Testing a 2-RDM bound against second-order perturbation theory: two C–H σ bonds and one C–Se σ bond of methaneselenol with its C–Se bond stretched to 2.50 Å

Methaneselenol (CH₄Se, SMILES C[SeH]), with its C–Se bond stretched from 1.96 to 2.50 Å. Bond lengths in Å: C–H3, C–H5 1.09. We keep 6 electrons in 6 localized RHF/def2-SVP orbitals, and freeze the other 38. Filled in the mean field: 1 = σ(C–H3), 2 = σ(C–H5), 3 = σ(C–Se). Empty: 4 = σ*(C–Se), 5 = σ*(C–H3), 6 = σ*(C–H5).

H = Σ h_pq E_pq + ½ Σ (pq|rs)(E_pq E_rs − δ_qr E_ps), where E_pq = a_p†a_q + b_p†b_q, and a and b annihilate up and down electrons. Our bounds are for this finite model, defined by these rounded integrals, with h_pq = h_qp, (pq|rs) = (qp|rs) = (rs|pq) and all others zero. Repulsion integrals under 15 were replaced by their mean field. All energies are in millihartree.
h11 = −2842, h22 = −2842, h33 = −2130, h44 = −2031, h55 = −1967, h66 = −1967, h12 = −149, h13 = −69, h14 = −41, h15 = −285, h16 = −58, h23 = −69, h24 = −41, h25 = −58, h26 = −285, h34 = −506, h35 = −47, h36 = −47, h45 = 17, h46 = 17, h56 = −14
(11|11) = 704, (11|22) = 407, (11|33) = 324, (11|44) = 375, (11|55) = 635, (11|66) = 412, (22|22) = 704, (22|33) = 324, (22|44) = 375, (22|55) = 412, (22|66) = 635, (33|33) = 428, (33|44) = 406, (33|55) = 319, (33|66) = 319, (44|44) = 436, (44|55) = 372, (44|66) = 372, (55|55) = 628, (55|66) = 415, (66|66) = 628
(12|12) = 16, (13|13) = 15, (14|14) = 23, (15|15) = 151, (16|16) = 20, (23|23) = 15, (24|24) = 23, (25|25) = 20, (26|26) = 151, (34|34) = 127, (45|45) = 20, (46|46) = 20, (56|56) = 20
(11|12) = 18, (11|25) = 29, (11|26) = 93, (11|34) = 129, (11|35) = 24, (11|46) = −26, (22|12) = 18, (22|15) = 93, (22|16) = 29, (22|34) = 129, (22|36) = 24, (22|45) = −26, (33|13) = 20, (33|14) = 20, (33|15) = 57, (33|23) = 20, (33|24) = 20, (33|26) = 57, (33|34) = 23, (44|13) = 15, (44|14) = 15, (44|15) = 83, (44|23) = 15, (44|24) = 15, (44|26) = 83, (44|34) = 67, (55|25) = 21, (55|26) = 96, (55|34) = 129, (55|35) = 19, (55|46) = −21, (66|15) = 96, (66|16) = 21, (66|34) = 129, (66|36) = 19, (66|45) = −21
(12|16) = 15, (12|25) = 15, (13|14) = 17, (14|45) = 18, (15|26) = 39, (15|34) = 44, (16|56) = 17, (23|24) = 17, (24|46) = 18, (25|56) = 17, (26|34) = 44

To see why a bound on the energy E of the lowest singlet is loose, we weaken the correlation. Let F = Σ ε_p n_p, where ε is the diagonal of the Fock matrix, and replace H by F + λ(H − F). Does the bound get the energy right to second order in λ, and which conditions make it do so? The variational 2-RDM (two-electron reduced density matrix) lower bound, or bootstrap, is a semidefinite program. Its unknowns are the one- and two-body moments (expectation values), and it minimizes ⟨H⟩ under conditions that the true state meets. The moments that it finds, the minimizer, need not be those of any state. They can be taken real, and averaged over spin rotations. We start with the sum rules ⟨N⟩ = 6, ⟨E_pq N⟩ = 6⟨E_pq⟩ and ⟨S²⟩ = 0, and with ⟨O†O⟩ ≥ 0 for every O that removes two electrons (the P condition), adds two (Q) or moves one (G). At each step we try further conditions, shortlist them by their results, and from that list keep the cheapest that gains at least three quarters as much as the best, as λ → 0 when we aim at weak coupling and otherwise at λ = 1. But if we aim at weak coupling and some get the second order right, we keep the cheapest of those.

For orbital 1, say, α1 = a1†a1, β1 = b1†b1, α1′ = 1 − α1, n1 = E11, m1 = 2 − n1, S1 is its spin, and z1, s1 and d1 project on zero, single and double occupation. A configuration lists the number of electrons in each orbital. The upper bound comes from a trial state, here the lowest singlet eigenvector, at −9726.471. Its main configurations, with their weights rounded down, are 222000 94.0%, 220200 3.8%, 022020 0.68%, 202002 0.68%, 121110 0.17%, 211101 0.17%. Numbers are computed in floating point unless they are called proved. Proved bounds are rounded outwards. Unproved energies and gains can be off by 1 in their last digit, as we round them so that they add up. Working uses the printed numbers, an expectation value given without working uses the unrounded moments, and a 0 may be a small number rounded.

The ε_p = h_pp + Σ_i [2(pp|ii) − (pi|pi)], summed over filled i, are −707, −707, −436, 108, 594 and 594. The mean-field determinant has ⟨H⟩ = −9664.
Second-order perturbation theory lowers the energy by λ² times the sum over excitations of a squared matrix element divided by the rise in F. That is 127²/1088 ≈ 14.82 for 33→44, 151²/2602 ≈ 8.76 for 11→55, 151²/2602 ≈ 8.76 for 22→66, 4·44²/1845 ≈ 4.20 for 13→45, 4·44²/1845 ≈ 4.20 for 23→46, 4·39²/2602 ≈ 2.34 for 12→56, 23²/1630 ≈ 0.32 for 11→44, 23²/1630 ≈ 0.32 for 22→44 and 0.32 for the rest, which add up to 44.04.

At λ = 1, ½ and ¼, the lowest singlet's energy less the determinant's, divided by λ², is −62.471, −51.061 and −47.199. The gaps that P, Q and G leave, divided by λ², are 2.594, 1.271 and 0.919. Their limit as λ → 0 comes from another semidefinite program, for the first- and second-order changes in the moments, and is 0.683. It isn't zero, so P, Q and G get even the second-order energy wrong.

Step 1. We aim at weak coupling, and look at λ = ¼, with the lowest eigenvector there as the trial state. We show a few of the moments, rounded, in units of 10⁻⁶. We mostly pick ones that differ a lot from the trial state's, or that a test below depends on.
moment | meaning | trial state | minimizer
d4 | σ*(C–Se) doubly occupied | 1078 | 1115
n4 | electrons in σ*(C–Se) | 2444 | 2443
S2·S4 | spin correlation of σ(C–H5) and σ*(C–Se) | 0 | −85
S3·S5 | spin correlation of σ(C–Se) and σ*(C–H3) | 0 | −129
S3·S6 | spin correlation of σ(C–Se) and σ*(C–H5) | 0 | −129
E41² | a pair from σ(C–H3) to σ*(C–Se) | −7110 | −11085
E42² | a pair from σ(C–H5) to σ*(C–Se) | −7110 | −11085
Against the trial state, the minimizer changes the terms of H that move no electrons by +0.060. Among the others, it saves most on moving a pair from σ(C–H3) to σ*(C–Se) (−0.023), then a pair from σ(C–H5) to σ*(C–Se) (−0.023), then a pair from σ(C–H3) to σ*(C–H5) (−0.022).
With K = n4 + n5 + n6 electrons excited, ⟨K(K − 1)⟩/⟨K⟩ would be 1 for double excitations alone. It is 1.00 in the trial state and 1.71 in the minimizer, whose excitations come in larger bunches.

To leading order, a double excitation's probability is the square of its amplitude, the moment that moves two electrons from given filled to given empty spin orbitals. So the sum of those squares, divided by half the number of excited electrons, should be at most 1 to that order. It is 0.998 in the trial state and 1.034 in the minimizer, which gets more amplitude than it pays for in excited electrons.

To find the numbered tests, we scan thousands of simple inequalities at the minimizer, and pick a few that it breaks, favouring short ones with a large estimated gain.

(1) W = 3 S3·S4 + S2·S4 vanishes unless σ*(C–Se) has an unpaired electron. If only orbital 3 has one too, W ≥ −9/4, and if only 2 has, W ≥ −¾. If both have, W is 1 in the quartet and −1 ± ½√7 in the doublets. So, rounding down, W ≥ −(19/8) s4.
⟨(19/8) s4 + 3 S3·S4 + S2·S4⟩ = (19/8)(213) + 3(−198) + (−85) ≈ −173, which is impossible. The trial state gives 37.

(2) An odd number of electrons in σ(C–Se) leaves a net spin. With Y = m3 − 1 and T = S3 + 2 S4, Y + 2Tz is odd, so its square is at least 1, and averaging over rotations gives 3Y² + 4T² ≥ 3.
⟨Y²⟩ = ⟨1 − m3 + 2 z3⟩ = 1000000 − 2434 + 2(1054) = 999674
⟨T²⟩ = ⟨¾ s3 + 3 s4 + 4 S3·S4⟩ = ¾(327) + 3(213) + 4(−198) ≈ 92
⟨3Y² + 4T² − 3⟩ = 3(999674) + 4(92) − 3000000 = −610, which is impossible. The trial state gives 8.2.

Erdahl's T1 condition is ⟨O†O + OO†⟩ ≥ 0 for any sum O of products of three annihilators. The three-body terms cancel. T2 is like T1, but for products of a creator followed by two annihilators. T2′ extends T2 by letting each of its two squares add its own single annihilators, on any of the same orbitals, to O. Braces limit O to some orbitals. Three sets in braces give the orbitals for each of O's three factors. Doublet or quartet limits O to that spin. We can ask that a few orbitals have a positive reduced density matrix, with only the electron numbers and spins that the other orbitals can complete. Its higher moments are new unknowns, shared with any other condition on those orbitals.
A condition's cost is its number of Lagrange multipliers: one for an equation or inequality, and r(r + 1)/2 for each spin block with r rows, which makes 2034 for P, Q and G.
Several candidates are chosen in advance, with each factor on all the filled or all the empty orbitals. They include two blocks of T2′ that we already expect, together, to get the second order right. To search for good orbitals for another condition, we estimate the gains of many choices at the λ that we look at, solve with up to three of the most promising, and list the best at that λ. Other candidates may just take the orbitals of a numbered test. In all we solve with 19 conditions, and list 13.
condition | cost | gap/λ² at 1 | at ½ | at ¼ | as λ → 0
(2) for every choice of orbitals | 30 | 2.593 | 1.075 | 0.620 | 0.337
density matrix of {2,3,4} | 105 | 2.305 | 1.033 | 0.662 | 0.418
quartet T1 | 210 | 2.465 | 1.211 | 0.884 | 0.679
T1 on {1,2,4,6} | 220 | 2.214 | 0.864 | 0.539 | 0.363
T2′ on {2,6}†{2,4}{4,6} | 231 | 2.557 | 1.080 | 0.711 | 0.500
quartet T2 on {2,3,4,6} | 300 | 2.024 | 0.875 | 0.567 | 0.388
density matrices of {1,2,6}, {1,5,6} and {2,5,6} | 315 | 2.134 | 0.665 | 0.295 | 0.087
T1 on {1,2,3}{1,2,3}{4,5,6} | 423 | 1.801 | 0.498 | 0.250 | 0.138
T2 on {4,5,6}†{1,2,3}{1,2,3} | 423 | 2.594 | 1.271 | 0.919 | 0.683
T2′ on {1,2,3}†{4,5,6}{4,5,6} | 825 | 2.242 | 0.620 | 0.265 | 0.101
T2′ on {4,5,6}†{1,2,3}{1,2,3} | 825 | 2.482 | 0.919 | 0.479 | 0.190
T2′ on {1,2,3}†{4,5,6}{4,5,6} plus T2′ on {4,5,6}†{1,2,3}{1,2,3} | 1650 | 2.163 | 0.594 | 0.218 | 0.000
T2 on {1,2,3}†{1,2,3}{4,5,6} | 1863 | 2.008 | 0.698 | 0.408 | 0.264
The cheapest that gets the second order right, to these digits, is T2′ on {1,2,3}†{4,5,6}{4,5,6} plus T2′ on {4,5,6}†{1,2,3}{1,2,3}. We keep T2′ on {1,2,3}†{4,5,6}{4,5,6} plus T2′ on {4,5,6}†{1,2,3}{1,2,3}.

Step 2. We aim at full strength, and look at λ = 1. The unit is now 10⁻⁴.
moment | meaning | trial state | minimizer
m1m3 | holes in σ(C–H3) times holes in σ(C–Se) | 37 | 222
m2m3 | holes in σ(C–H5) times holes in σ(C–Se) | 37 | 222
m2n6 | holes in σ(C–H5) times electrons in σ*(C–H5) | 323 | 362
n5n6 | electrons in σ*(C–H3) times electrons in σ*(C–H5) | 13 | 80
E51² | a pair from σ(C–H3) to σ*(C–H3) | −1704 | −1752
Against the trial state, the minimizer changes the terms of H that move no electrons by +3.77. Among the others, it saves most on moving a pair from σ(C–H3) to σ*(C–H3) (−0.72), then a pair from σ(C–H5) to σ*(C–H5) (−0.72), then two electrons from σ(C–H3) and σ(C–Se) to σ*(C–Se) and σ*(C–H3) (−0.69).
⟨K(K − 1)⟩/⟨K⟩ is 1.71, against 1.05 in the trial state.

(3) This tests the amplitude for moving a pair from σ*(C–H3) to σ*(C–H5) with the T2 operators u = E56a2, v = E52a6 and w = E65a2, writing (u,v) for ⟨u†v + vu†⟩.
(u,u) = ⟨n6 + ½ m2n5 − ½ m2n6 − ½ n5n6 − 2 S5·S6⟩ = 196 + ½(75) − ½(362) − ½(80) − 2(3) = 6.5
(v,v) = ⟨n6 + ½ m2n5 − ½ m2n6 − ½ n5n6 − 2 S2·S5⟩ = 196 + ½(75) − ½(362) − ½(80) − 2(−4) = 20.5
(w,w) = ⟨n5 − ½ m2n5 + ½ m2n6 − ½ n5n6 − 2 S5·S6⟩ = 196 − ½(75) + ½(362) − ½(80) − 2(3) = 293.5
(u,v) = ⟨−½ n6 − ¼ m2n5 + ¼ m2n6 + ¼ n5n6 + S2·S5 − S2·S6 + S5·S6⟩ = −½(196) − ¼(75) + ¼(362) + ¼(80) + (−4) − (−19) + 3 = 11.75
(u,w) = ⟨E65²⟩ = 57
(v,w) = ⟨−½ E65²⟩ = −½(57) = −28.5
For O = 4u − 2v − w, (O,O) = 16(6.5) + 4(20.5) + 293.5 − 16(11.75) − 8(57) + 4(−28.5) = −278.5, which is impossible. The trial state gives 245. Mixing in 278.5/523.5 ≈ 53% of the trial state would repair it, so alone it can close at most that much of the gap.

We solve with 12 conditions, and list 6.
condition | cost | gap/λ² at 1 | at ½ | at ¼ | as λ → 0
(3) alone | 1 | 2.157 | 0.594 | 0.217 | 0.000
quartet T2 on {2,3,4,6} | 300 | 1.701 | 0.482 | 0.179 | 0.000
T1 on {1,2,3}{1,2,3}{4,5,6} | 423 | 1.644 | 0.366 | 0.124 | 0.000
T2 on {2,3,4} | 423 | 2.046 | 0.577 | 0.213 | 0.000
T2 on {1,2,5,6}†{3,4}{2,3,4} | 606 | 1.765 | 0.497 | 0.189 | 0.000
T2 on {1,2,3}†{1,2,3}{4,5,6} | 1863 | 1.817 | 0.479 | 0.176 | 0.000
We keep quartet T2 on {2,3,4,6}.

Step 3. We aim at full strength, and look at λ = 1.
moment | meaning | trial state | minimizer
m1m3 | holes in σ(C–H3) times holes in σ(C–Se) | 37 | 229
m1n5 | holes in σ(C–H3) times electrons in σ*(C–H3) | 323 | 365
m3n5 | holes in σ(C–Se) times electrons in σ*(C–H3) | 37 | 222
E21² | a pair from σ(C–H3) to σ(C–H5) | 30 | 61
E51² | a pair from σ(C–H3) to σ*(C–H3) | −1704 | −1753
Against the trial state, the minimizer changes the terms of H that move no electrons by +2.96. Among the others, it saves most on moving a pair from σ(C–H3) to σ*(C–H3) (−0.74), then two electrons from σ(C–H3) and σ(C–Se) to σ*(C–Se) and σ*(C–H3) (−0.68), then two electrons from σ(C–H5) and σ(C–Se) to σ*(C–Se) and σ*(C–H5) (−0.49).
⟨K(K − 1)⟩/⟨K⟩ is 1.50, against 1.05 in the trial state.

(4) This tests the amplitude for moving a pair from σ(C–H3) to σ(C–H5) with the T2′ operators u = n5a2, v = m1a2 and w = E21a1.
(u,u) = ⟨n5 + 2 d5⟩ = 197 + 2(85) = 367
(v,v) = ⟨m1 + 2 z1⟩ = 205 + 2(86) = 377
(w,w) = ⟨½ m2 + z1 − ½ m1m2⟩ = ½(196) + 86 − ½(90) = 139
(u,v) = ⟨m1n5⟩ = 365
(u,w) = 0
(v,w) = ⟨E21²⟩ = 61
For O = 3u − 3v + w, (O,O) = 9(367) + 9(377) + 139 − 18(365) + 6(0) − 6(61) = −101, which is impossible. The trial state gives 130.

We solve with 10 conditions, and list 6.
condition | cost | gap/λ² at 1 | at ½ | at ¼ | as λ → 0
density matrices of {1,2,5}, {1,2,6}, {1,3,4} and {1,3,5} | 420 | 1.002 | 0.176 | 0.043 | 0.000
T1 on {1,2,3}{1,2,3}{4,5,6} | 423 | 1.317 | 0.315 | 0.107 | 0.000
T2′ on {1,2,5}†{1,2}{1,5} | 423 | 1.589 | 0.426 | 0.163 | 0.000
T2′ on {3,4,5}†{1,5}{3,4,5} | 981 | 1.348 | 0.386 | 0.146 | 0.000
T2 on {1,2,3,4,5}†{1,3}{4,5} | 1030 | 1.311 | 0.355 | 0.134 | 0.000
T2 on {4,5,6}†{1,2,3}{4,5,6} | 1863 | 1.488 | 0.401 | 0.152 | 0.000
We keep the density matrices of {1,2,5}, {1,2,6}, {1,3,4} and {1,3,5}.

Step 4. We aim at full strength, and look at λ = 1.
moment | meaning | trial state | minimizer
m1m2 | holes in σ(C–H3) times holes in σ(C–H5) | 15 | 47
m2n5 | holes in σ(C–H5) times electrons in σ*(C–H3) | 17 | 49
n5n6 | electrons in σ*(C–H3) times electrons in σ*(C–H5) | 13 | 43
E54m2 | an electron from σ*(C–Se) to σ*(C–H3), times holes in σ(C–H5) | 0 | −28
E41E53 | electrons from σ(C–H3) to σ*(C–Se) and from σ(C–Se) to σ*(C–H3) | 439 | 530
Against the trial state, the minimizer changes the terms of H that move no electrons by +2.20. Among the others, it saves most on moving two electrons from σ(C–H3) and σ(C–Se) to σ*(C–Se) and σ*(C–H3) (−0.58), then a pair from σ(C–Se) to σ*(C–Se) (−0.50), then two electrons from σ(C–H5) and σ(C–Se) to σ*(C–Se) and σ*(C–H5) (−0.48).

(5) This tests the amplitude for moving an electron from σ*(C–Se) to σ*(C–H3) with the T2 operators u = b5†a2a6, v = b4†a2a6 and w = b6†a2a5.
(u,u) = ⟨α2β5′α6 + α2′β5α6′⟩ = ⟨½ n6 + ¼ m2n5 − ¼ m2n6 − ¼ n5n6 + ⅓ S2·S5 + ⅓ S2·S6 + ⅓ S5·S6⟩ = ½(187) + ¼(49) − ¼(336) − ¼(43) + ⅓(−1) + ⅓(−21) + ⅓(0) ≈ 3.7
(v,v) = ⟨α2β4′α6 + α2′β4α6′⟩ = ⟨½ n6 + ¼ m2n4 − ¼ m2n6 − ¼ n4n6 + ⅓ S2·S4 + ⅓ S2·S6 + ⅓ S4·S6⟩ = ½(187) + ¼(71) − ¼(336) − ¼(57) + ⅓(−2) + ⅓(−21) + ⅓(−1) = 5
(w,w) = ⟨α2α5β6′ + α2′α5′β6⟩ = ⟨½ n5 − ¼ m2n5 + ¼ m2n6 − ¼ n5n6 + ⅓ S2·S5 + ⅓ S2·S6 + ⅓ S5·S6⟩ = ½(188) − ¼(49) + ¼(336) − ¼(43) + ⅓(−1) + ⅓(−21) + ⅓(0) ≈ 148
(u,v) = ⟨b5†b4α2′ − b5†b4α6⟩ = ⟨⅓ E54m2 − ⅓ E54n6 − ⅙ E52E24 − ⅙ E64E56⟩ = ⅓(−28) − ⅓(−2) − ⅙(−11) − ⅙(16) = −9.5
(u,w) = ⟨−a6†b6†b5a5⟩ = ⟨−½ E65²⟩ = −½(37) = −18.5
(v,w) = ⟨−a6†b6†b4a5⟩ = ⟨−½ E64E65⟩ = −½(0) = 0
For O = 7u + 6v + w, (O,O) = 49(3.7) + 36(5) + 148 + 84(−9.5) + 14(−18.5) + 12(0) ≈ −548, which is impossible. The trial state gives 219. So alone it can close at most 548/767 ≈ 71% of the gap.

We solve with 8 conditions, and list 7.
condition | cost | gap/λ² at 1 | at ½ | at ¼ | as λ → 0
(5) alone | 1 | 0.956 | 0.172 | 0.043 | 0.000
density matrices of {1,4,5}, {1,5,6}, {2,5,6} and {3,4,5} | 420 | 0.854 | 0.156 | 0.040 | 0.000
T1 on {1,2,3}{1,2,3}{4,5,6} | 423 | 0.915 | 0.167 | 0.041 | 0.000
T1 on {1,2,3}{4,5,6}{4,5,6} | 423 | 0.912 | 0.163 | 0.041 | 0.000
density matrix of {1,3,4,5} | 860 | 0.731 | 0.130 | 0.032 | 0.000
doublet T2 on {1,3,4,5}†{1,3,4}{1,4,5} | 1596 | 0.904 | 0.165 | 0.040 | 0.000
T2 on {1,2,3}†{1,2,3}{4,5,6} | 1863 | 0.956 | 0.173 | 0.042 | 0.000
We keep the density matrix of {1,3,4,5}.

At λ = 1 the gap is now 0.731, and the error in the second-order energy has gone from 0.683 to 0.000. Leaving out each addition in turn would lose 0.219, 0.535, 0.316 and 0.271 at λ = 1. For comparison, P, Q and G would leave 0.559 with all of T1 at a cost of 2695, or 0.071 with all of T2′ at a cost of 30201.

For the conditions that we kept, the Lagrange multipliers write H as a constant plus terms with nonnegative expectation values (a sum-of-squares certificate, too long to print). Rounding them and the trial state, checking in exact arithmetic and rounding the result outwards proves −9727.203 ≤ E ≤ −9726.471.
Evaluating the certificate in the trial state shows where the remaining gap is, rounded so as to add up: 0.028 in P, 0.017 in Q, 0.315 in G, 0.066 in T2′ on {1,2,3}†{4,5,6}{4,5,6} plus T2′ on {4,5,6}†{1,2,3}{1,2,3}, 0.101 in quartet T2 on {2,3,4,6}, 0.117 in the density matrices of {1,2,5}, {1,2,6}, {1,3,4} and {1,3,5} and 0.087 in the density matrix of {1,3,4,5}.